A moment hierarchy for spins 1/2 on a polyhedron of 2 triangles and 18 pentagons

All 30 sites have spin s = 1/2. H = Σ J Sᵢ·Sⱼ over 48 bonds:
J = 1 on the path 1–2–…–30, 1–17, 1–20, 2–22, 3–24, 4–17, 5–25, 6–16, 7–26, 8–15, 9–27, 10–14, 11–28, 12–30, 13–18, 16–18, 19–30, 21–29, 23–27, 23–28
It has 1.1×10⁹ states and 12 site symmetries. Enclose its ground-state energy E₀.

Bounds are rounded outwards (lower ones down, upper ones up). Gaps and percentages come from the printed bounds.

Luttinger–Tisza. As a matrix, J + diag(μ) ⪰ 0 for μ = 2.37 on {1,4,6,9,11,13,15,19,22,24,26,29}, 2.27 on {2,3,7,8,12,30}, 2.12 on {5,10,14,20,21,25} and 2.51 on {16,17,18,23,27,28}. Then H + ½Σ μSᵢ² is a sum of squares, and E₀ ≥ −½Σ μ s(s+1) = −½(12×2.37×0.75 + 6×2.27×0.75 + 6×2.12×0.75 + 6×2.51×0.75) ≥ −26.190. With s² instead, unentangled states have ⟨H⟩ ≥ −8.730.

Or split H into solvable pieces and their symmetry images, and add up the minima. S(A) sums the spins on the sites A:
  0.5 S₁₆·S(6,15,17,18) ≥ −0.5×(1/2)×(2 + 1) = −0.75 [6 images]
  0.5 S₁·S(2,17,20) ≥ −0.5×(1/2)×(3/2 + 1) = −0.625 [12 images]
  0.5 S₂·S(1,3,22) ≥ −0.5×(1/2)×(3/2 + 1) = −0.625 [6 images]
  0.5 S₅·S(4,6,25) ≥ −0.5×(1/2)×(3/2 + 1) = −0.625 [6 images]
Pairs in several pieces get their full J: 2×0.5 = 1 on 1–2, 1–17, 1–20, 2–3, 5–25, 16–17 (and pairs equivalent by symmetry). So E₀ ≥ −6×0.75 − 12×0.625 − 6×0.625 − 6×0.625 = −19.5. Luttinger–Tisza's optimum would make 0.5 S₁·S(2,17,20) ≈ −0.89, below its minimum.

Singlets on 1–2, 3–24, 4–17, 5–25, 6–16, 7–26, 8–15, 9–27, 10–14, 11–28, 12–30, 13–18, 19–20, 21–29, 22–23 give E₀ ≤ −15×0.75 = −11.25.

Matrix-product states of spin 0 keeping 10, 30, 100 and 300 multiplets (40 s) certify E₀ ≤ −14.136, −14.418, −14.548 and −14.590. From below, minimize ⟨H⟩ over moments that obey ⟨O†O⟩ ≥ 0 for O in a growing span of operators, and two commutator conditions that any ground state meets. Quadratics are Sᵢ·Sⱼ, Sᵢ×Sⱼ and the symmetric traceless tensors SᵢᵃSⱼᵇ. Gaps are relative to the best trial energy, −14.590:
  the identity and the 30 spins, which is Luttinger–Tisza with the best μ (47 moments, <0.1 s): E₀ ≥ −26.124, gap 79%
  + quadratics on the 48 bonds (341 moments, 0.3 s): E₀ ≥ −16.900, gap 16%
  + ⟨[H, Sᵢ·Sⱼ×Sₖ]⟩ = 0 on connected sites, where it needs no new moments (341 moments, 0.2 s): no equation qualifies yet, so no gain
  + ⟨[O†, [H, O]]⟩ ≥ 0 on bonds (351 moments, 0.4 s): E₀ ≥ −16.377, gap 12%
So −0.5459 ≤ E₀/30 ≤ −0.4863. Entanglement gains at least −8.73 + 14.59 = 5.86, and the enclosure's width, 1.787, is 30% of that.

The quadratics gain 9.224 in reaching −16.900. That bound barely changes without Sᵢ·Sⱼ, falls to −19.397 (27% of the gain lost) without Sᵢ×Sⱼ and barely changes without the tensors.

Uncertified mean ⟨Sᵢ·Sⱼ⟩ in the last relaxation (trial state in brackets), for 90 of the 435 pairs:
  distance 1: −0.362 (−0.274) on 12 pairs like 1–2, −0.363 (−0.345) on 12 pairs like 1–17, −0.361 (−0.341) on 12 pairs like 1–20, −0.342 (−0.403) on 3 pairs like 2–3, −0.349 (−0.303) on 3 pairs like 5–25, −0.210 (−0.160) on 6 pairs like 16–17
  distance 2: 0.066 (0.073) on 12 pairs like 1–3
  distance 3: −0.005 (−0.056) on 12 pairs like 1–5
  distance 4: 0.017 (−0.011) on 12 pairs like 1–7
  distance 5: −0.086 (−0.032) on 6 pairs like 1–9
The pieces' gap of 34% arises as the trial state's unrounded correlations give 0.5 S₁₆·S(6,15,17,18) ≈ −0.50 against −0.75, 0.5 S₁·S(2,17,20) ≈ −0.48 against −0.625, 0.5 S₂·S(1,3,22) ≈ −0.48 against −0.625 and 0.5 S₅·S(4,6,25) ≈ −0.49 against −0.625.

With ⟨H⟩ at most the trial energy, quadratics and commutators certify that in any ground state ⟨Sᵢ·Sⱼ⟩, averaged over the 6 pairs like 16–17, is in [−0.251, 0.113], which leaves its sign open. Likewise S(S+1) ≤ 41.4, so the total spin is at most 5.